Boundary terms in a cluster bound for the spinless t–V model on the two-leg ladder at n = 1/3

Spinless fermions move on an infinite one-dimensional lattice with sites A and B in each cell. Each cell's bonds, with the far end's cell offset in brackets, are of two types:
  α (legs): A–A(1), B–B(1), with t = 1
  β (rungs): A–B, with t = 2
Each site has three bonds.

  H = Σ_bonds [−t T_ij + V n_i n_j],

with T_ij = c†_i c_j + h.c. and n_i = c†_i c_i. Here V = 2. There are n = 1/3 fermions per site, or 2/3 per cell, and e is the ground-state energy per site.

Take the cluster A0 B0 A1 B1 A2 B2 A3 B3 A4, with sites numbered 1 to 9 in that order. Sites are named by position, so B1 is site B of cell 1. Which equalities between the means of equivalent operators raise its lower bound on e most, starting from equal weights?

Bounds are rounded outwards (lower ones down, upper ones up). Gaps and percentages come from the printed numbers.

Averaging a ground state over the lattice's symmetries keeps its energy and gives equivalent terms equal means. All sites are equivalent. So if a cluster operator h has the same total coefficient, for each type of term, as one cell of H − μ Σ n_i, then 2e − (2/3)μ = ⟨h⟩, which is at least the lowest level λ of h over all sectors of particle number. Each bound has its own best μ, and a cluster's means refer to a mixture of the lowest states of h with the right density. The cluster has the bonds α 13 24 35 46 57 68 79, β 12 34 56 78. Equal weights give
  h = −(2/7)(T_13 + T_24 + T_35 + T_46 + T_57 + T_68 + T_79) − 0.5(T_12 + T_34 + T_56 + T_78) + (4/7)(n_1 n_3 + n_2 n_4 + n_3 n_5 + n_4 n_6 + n_5 n_7 + n_6 n_8 + n_7 n_9) + 0.5(n_1 n_2 + n_3 n_4 + n_5 n_6 + n_7 n_8) − μ[(2/9)(n_1 + n_2 + n_3 + n_4 + n_5 + n_6 + n_7 + n_8 + n_9)],
and e ≥ −0.8851 at μ ≈ 0.00. The largest sector has 126 states. Some of the means that should agree are (uncertified)
  T_13 0.283, T_24 0.244, T_35 0.336, T_46 0.432, T_57 0.168, T_68 0.226, T_79 0.654;
  n_1 n_3 0.061, n_2 n_4 0.067, n_3 n_5 0.026, n_4 n_6 0.033, n_5 n_7 0.091, n_6 n_8 0.062, n_7 n_9 0.012;
  T_12 0.851, T_34 0.461, T_56 0.625, T_78 0.674;
  n_1 0.443, n_2 0.419, n_3 0.232, n_4 0.245, n_5 0.277, n_6 0.374, n_7 0.448, n_8 0.278, n_9 0.283.

Upper bounds come from trial states. Uncorrelated sites, filled at random, have energy 1/3. A Hartree–Fock state with about equal densities on all sites gives e ≤ −0.7581. Matrix-product states of bond dimension 16 and 40 give e ≤ −0.7813 and −0.7817. A gap is the distance from a lower bound to −0.7817, relative to the energy 1/3 + 0.7817 ≈ 1.1150 gained over the uncorrelated sites.

If operators F and G are equivalent in the lattice, a multiple of F − G may be added to h, and the best one forces ⟨F⟩ = ⟨G⟩. For the five types of operator whose means disagree most, among simple ones on up to three orbitals, imposing just the most violated relation gives
  T_79 − T_57, with mean 0.486: e ≥ −0.8637;
  T_12 − T_34, with mean 0.390: e ≥ −0.8614;
  T_89 − T_67, with mean 0.336: e ≥ −0.8677;
  n_7 T_12 − n_9 T_34, with mean 0.280: e ≥ −0.8701;
  T_27 − T_49, with mean 0.261: e ≥ −0.8749.
Each step below makes such trials and keeps the best, reoptimizing all coefficients. An arrow is a translation, and ~ another symmetry.
step | F | G | their sites | ⟨F⟩, ⟨G⟩ before | both after | lower bound | its rise as a share of the starting gap
1 | T_12 | T_34 | A0 B0 → A1 B1 | 0.851, 0.461 | 0.634 | −0.8614 | 23%
2 | T_79 | T_57 | A3 A4 → A2 A3 | 0.672, 0.181 | 0.377 | −0.8392 | 21%
3 | T_27 | T_49 | B0 A3 → B1 A4 | 0.096, −0.178 | −0.031 | −0.8291 | 10%
4 | T_78 | T_56 | A3 B3 → A2 B2 | 0.796, 0.519 | 0.618 | −0.8183 | 10%
5 | T_57 | T_68 | A2 A3 ~ B2 B3 | 0.390, 0.202 | 0.333 | −0.8150 | 3.2%
6 | n_9 T_14 | n_1 T_89 | A4 A0 B1 ~ A0 B3 A4 | 0.153, 0.065 | 0.098 | −0.8130 | 1.9%
7 | n_1 T_34 | n_9 T_78 | A0 A1 B1 ~ A4 A3 B3 | 0.220, 0.092 | 0.155 | −0.8112 | 1.7%
8 | n_9 T_68 | n_6 T_13 | A4 B2 B3 ~ B2 A0 A1 | 0.190, 0.113 | 0.140 | −0.8092 | 1.9%
9 | T_28 | T_39 | B0 B3 ~ A1 A4 | 0.050, −0.072 | −0.011 | −0.8081 | 1.1%
10 | T_59 | T_48 | A2 A4 ~ B1 B3 | −0.089, −0.177 | −0.148 | −0.8072 | 0.9%
11 | T_23 | T_36 | B0 A1 ~ A1 B2 | 0.328, 0.258 | 0.287 | −0.8063 | 0.9%
12 | T_58 | T_45 | A2 B3 ~ B1 A2 | 0.330, 0.247 | 0.279 | −0.8053 | 1.0%
13 | T_47 | T_25 | B1 A3 → B0 A2 | −0.124, −0.180 | −0.152 | −0.8047 | 0.6%
14 | n_8 T_57 | n_8 T_79 | B3 A2 A3 ~ B3 A3 A4 | 0.016, −0.016 | 0.004 | −0.8042 | 0.5%
15 | n_8 n_9 | n_4 n_5 | B3 A4 → B1 A2 | 0.125, 0.101 | 0.106 | −0.8039 | 0.3%

At step 4 the largest mismatch, 0.311 between n_7 and n_9, would have gained 0.0063, against 0.0108 for the one kept. Steps 3, 6, 7, 8, 9, 10, 11, 12, 13, 14 and 15 bring in operators that h did not contain. Rounded to three decimals, the final certificate, at μ = 0.529, adds to h
  0.21(T_12 − T_34) + 0.268(T_79 − T_57) + 0.049(T_27 − T_49) + 0.187(T_78 − T_56) + 0.088(T_57 − T_68) + 0.096(n_9 T_14 − n_1 T_89) + 0.127(n_1 T_34 − n_9 T_78) + 0.079(n_9 T_68 − n_6 T_13) + 0.05(T_28 − T_39) + 0.055(T_59 − T_48) + 0.069(T_23 − T_36) + 0.095(T_58 − T_45) + 0.033(T_47 − T_25) + 0.079(n_8 T_57 − n_8 T_79) + 0.05(n_8 n_9 − n_4 n_5).
With 0, 1, 2, … fermions the lowest levels are about 0.00, −1.31, −1.960, −1.961, −1.960, −1.77, −0.90, 0.39, 2.43, 4.94. The proved minimum gives e ≥ [−1.9609 + 0.529 × 2/3]/2 ≥ −0.8042. A separate certificate, not shown, has less rounded coefficients, and its own minimum over all particle numbers gives −0.8039.

Optimizing the weights of H's terms imposes 26 relations and gives −0.8072. Whole families add to that:
family | more relations | lower bound | share of that gap closed
+ T_ij | 18 | −0.8011 | 24%
+ n_i n_j | 18 | −0.8061 | 4.3%
+ the families on up to two orbitals together | 36 | −0.8004 | 27%
The single families' largest mismatches at the optimized weights are T_28 0.033 against T_39 −0.112; n_5 n_8 0.110 against n_8 n_9 0.065.
The last row took 1 s from a warm start, and the 15 chosen relations reach 96% of its gain over their starting point.

The gap 0.0187 of the best bound splits among the terms of H by the difference of their uncertified means:
term | coefficient per site | mean in the bound | in the best trial state | part of the gap
T_ij on α bonds | −1 | 0.29289 | 0.27375 | 0.0191
n_i n_j on α bonds | 2 | 0.06487 | 0.06887 | 0.0080
T_ij on β bonds | −1 | 0.63834 | 0.64596 | −0.0076
n_i n_j on β bonds | 1 | 0.00117 | 0.00023 | −0.0009
These approximate parts add up to 0.0186.

Result: −0.8004 ≤ e ≤ −0.7817, a gap of 1.7%. The lower bound comes from adding the families on up to two orbitals together, by a separate certificate that is not shown. The best mean-field energy found, −0.7581, is too high by 0.0236 to 0.0423.